28 strictly correlated electrons in a dome-shaped dot with a dome-shaped core

In the continuous plane, 28 electrons have a density ρ that is the sum of a part ∝ (1 − r²/4) for r < 2, holding 2, and a part ∝ (1 − r²/36)³ for r < 6, holding 26. Pairs at distance d repel with w = 1/d. V is the least mean repulsion of any plan, a joint distribution of the 28 positions with density ρ.

Bounds on V and on integrals are rounded outwards (lower ones down, upper ones up), and percentages come from the printed numbers unless stated otherwise. The tangent's constant term is rounded down.

For a closed-form bound, project each position stereographically to a unit vector X in three dimensions, with r = 1.8 on the equator. Then 1/d = cc′/|X − X′| for c² = 3.6/(3.24 + r²). By its tangent in |X − X′|² near 1.45², 1/|X − X′| is at least 0.7064 + 0.328 X·X′. The pair sums are squares of Σc and ΣcX less self-terms, and a mean square is at least the squared mean. With ∫ρc ≥ 18.90, ∫ρc² ≤ 13.74 and |∫ρcX| ≥ 0.23, this gives V ≥ ½[0.7064(18.90² − 13.74) + 0.328(0.23² − 13.74)] ≥ 119.

Upper bounds. The mean number N(r) within r is 1, 2, … at r = 0.511, 0.729, 0.902, 1.05, 1.19, 1.31, 1.44, 1.56, 1.67, 1.79, 1.91, 2.03, 2.15, 2.27, 2.39, 2.52, 2.64, 2.77, 2.90, 3.03, 3.17, 3.32, 3.49, 3.67, 3.88, 4.13, 4.48. Cut ρ into 2800 thin annuli of equal weight, deal them into 100 equally likely configurations, optimize each one's angles and rotate it at random. Placing electrons at N(r) = t, 1 + t, 2 + t, … for 0 < t < 1 gives V ≤ 143.839, the zigzag t, 2 − t, 2 + t, 4 − t, 4 + t, … gives 143.815, and annealing the deal gives 143.640 (18 s).

Lower bounds. Suppose w ≥ g = u(r) + u(r′) + Σ_{l≤L} K_l(r, r′) cos lθ at all radii and mutual angles θ, where each kernel K_l is positive semidefinite. Summed over all pairs and self-pairs, its term is a sum of squared multipole moments, which average at least those of ρ (zero for l > 0). So V ≥ 27∫ρu + ½∬ρρK₀ − ½Σ∫ρK_l(r, r). A semidefinite program finds g in 22 radial splines, and interval arithmetic checks it everywhere, lowering it slightly where needed. Gaps to the best plan are relative to its repulsion:
L | unknowns | V ≥ | gap | time | g at r = r′ = 2.3
0 | 253 | 93.459 | 35% | 5 s | 0.217
1 | 506 | 121.251 | 16% | 9 s | 0.307 + 0.143 cos θ
2 | 759 | 132.656 | 7.6% | 10 s | 0.361 + 0.222 cos θ + 0.078 cos 2θ
3 | 1012 | 138.086 | 3.9% | 11 s | 0.398 + 0.277 cos θ + 0.123 cos 2θ + 0.047 cos 3θ
4 | 1265 | 140.837 | 2.0% | 14 s | 0.425 + 0.320 cos θ + 0.160 cos 2θ + 0.077 cos 3θ + 0.029 cos 4θ
6 | 1771 | 142.987 | 0.45% | 20 s | 0.459 + 0.375 cos θ + 0.205 cos 2θ + 0.116 cos 3θ + 0.062 cos 4θ + 0.029 cos 5θ + 0.010 cos 6θ
8 | 2277 | 143.470 | 0.12% | 24 s | 0.477 + 0.405 cos θ + 0.231 cos 2θ + 0.138 cos 3θ + 0.080 cos 4θ + 0.044 cos 5θ + 0.022 cos 6θ + 0.009 cos 7θ + 0.003 cos 8θ
12 | 3289 | 143.530 | 0.077% | 35 s | 0.482 + 0.415 cos θ + 0.240 cos 2θ + 0.146 cos 3θ + 0.087 cos 4θ + 0.050 cos 5θ + 0.027 cos 6θ + 0.013 cos 7θ + 0.006 cos 8θ + 0.002 cos 9θ
Terms of g under 0.0005 in size are left out.

So 143.530 ≤ V ≤ 143.640. What follows is uncertified. In the best plan, multipole fluctuations account for 3% of the unrounded gap (l = 0), 4% (l = 1), 4% (l = 2), 3% (l = 3), 3% (l = 4) and 2% (l = 6). The rest is any other l, w − g on the plan's pairs, and discretization.

The bound's derivative approximates the Kantorovich potential v = δV/δρ; a trap −v would balance the repulsion. The last three columns are averages over the best plan, for an electron at r and for the count within r:
r | N(r) | ρ | v − v(5) | r² × outward force | distance to nearest neighbour | count's variance
0.23 | 0.21 | 1.2 | 9.51 | 0.03 | 0.91 | 0.2
0.39 | 0.59 | 1.2 | 9.41 | 0.13 | 0.91 | 0.2
0.99 | 3.58 | 1.1 | 8.57 | 1.82 | 0.97 | 0.3
1.4 | 6.70 | 0.94 | 7.68 | 4.71 | 1.0 | 0.2
1.7 | 9.24 | 0.80 | 6.92 | 7.45 | 1.0 | 0.8
2.1 | 12.58 | 0.62 | 5.87 | 11.76 | 1.1 | 0.6
2.5 | 15.87 | 0.52 | 4.82 | 16.22 | 1.3 | 0.4
2.8 | 18.27 | 0.44 | 4.06 | 19.60 | 1.3 | 1.7
3.2 | 21.18 | 0.34 | 3.09 | 23.85 | 1.5 | 1.1
3.8 | 24.66 | 0.20 | 1.82 | 27.53 | 1.8 | 1.0
4.7 | 27.42 | 0.053 | 0.375 | 29.22 | 2.2 | 0.3
5 | 27.77 | 0.026 | 0 | 29.60 | 2.4 | 0.2

How closely the rounded series for g follow w at r = r′ = 2.3 (rounded and not yet lowered, they can slightly exceed it):
θ | w | L = 1 | L = 2 | L = 4 | L = 12
15° | 1.665 | 0.445 | 0.643 | 0.942 | 1.243
30° | 0.840 | 0.431 | 0.592 | 0.768 | 0.833
45° | 0.568 | 0.408 | 0.518 | 0.568 | 0.566
60° | 0.435 | 0.379 | 0.433 | 0.414 | 0.434
75° | 0.357 | 0.344 | 0.351 | 0.329 | 0.356
90° | 0.307 | 0.307 | 0.283 | 0.294 | 0.308
105° | 0.274 | 0.270 | 0.236 | 0.273 | 0.273
120° | 0.251 | 0.236 | 0.211 | 0.248 | 0.252
150° | 0.225 | 0.183 | 0.208 | 0.213 | 0.224
180° | 0.217 | 0.164 | 0.217 | 0.217 | 0.216

Each program's dual is a relaxed pair distribution. In any plan 28 + 2⟨Σ_{i<j} cos lθ⟩ is a mean square, but these distributions need to keep it nonnegative only for l ≤ L:
l | L = 1 | L = 2 | L = 4 | L = 12 | plan
1 | 0.1 | 0.1 | 0.2 | 0.1 | 0.1
2 | −719 | 1.0 | 0.5 | 1.3 | 1.4
3 | 107 | −700 | 2.8 | 1.6 | 1.1
4 | 756 | 128 | 4 | 0.8 | 2.2
5 | −101 | 83 | −615 | 9 | 9
6 | −668 | 706 | 158 | 9 | 5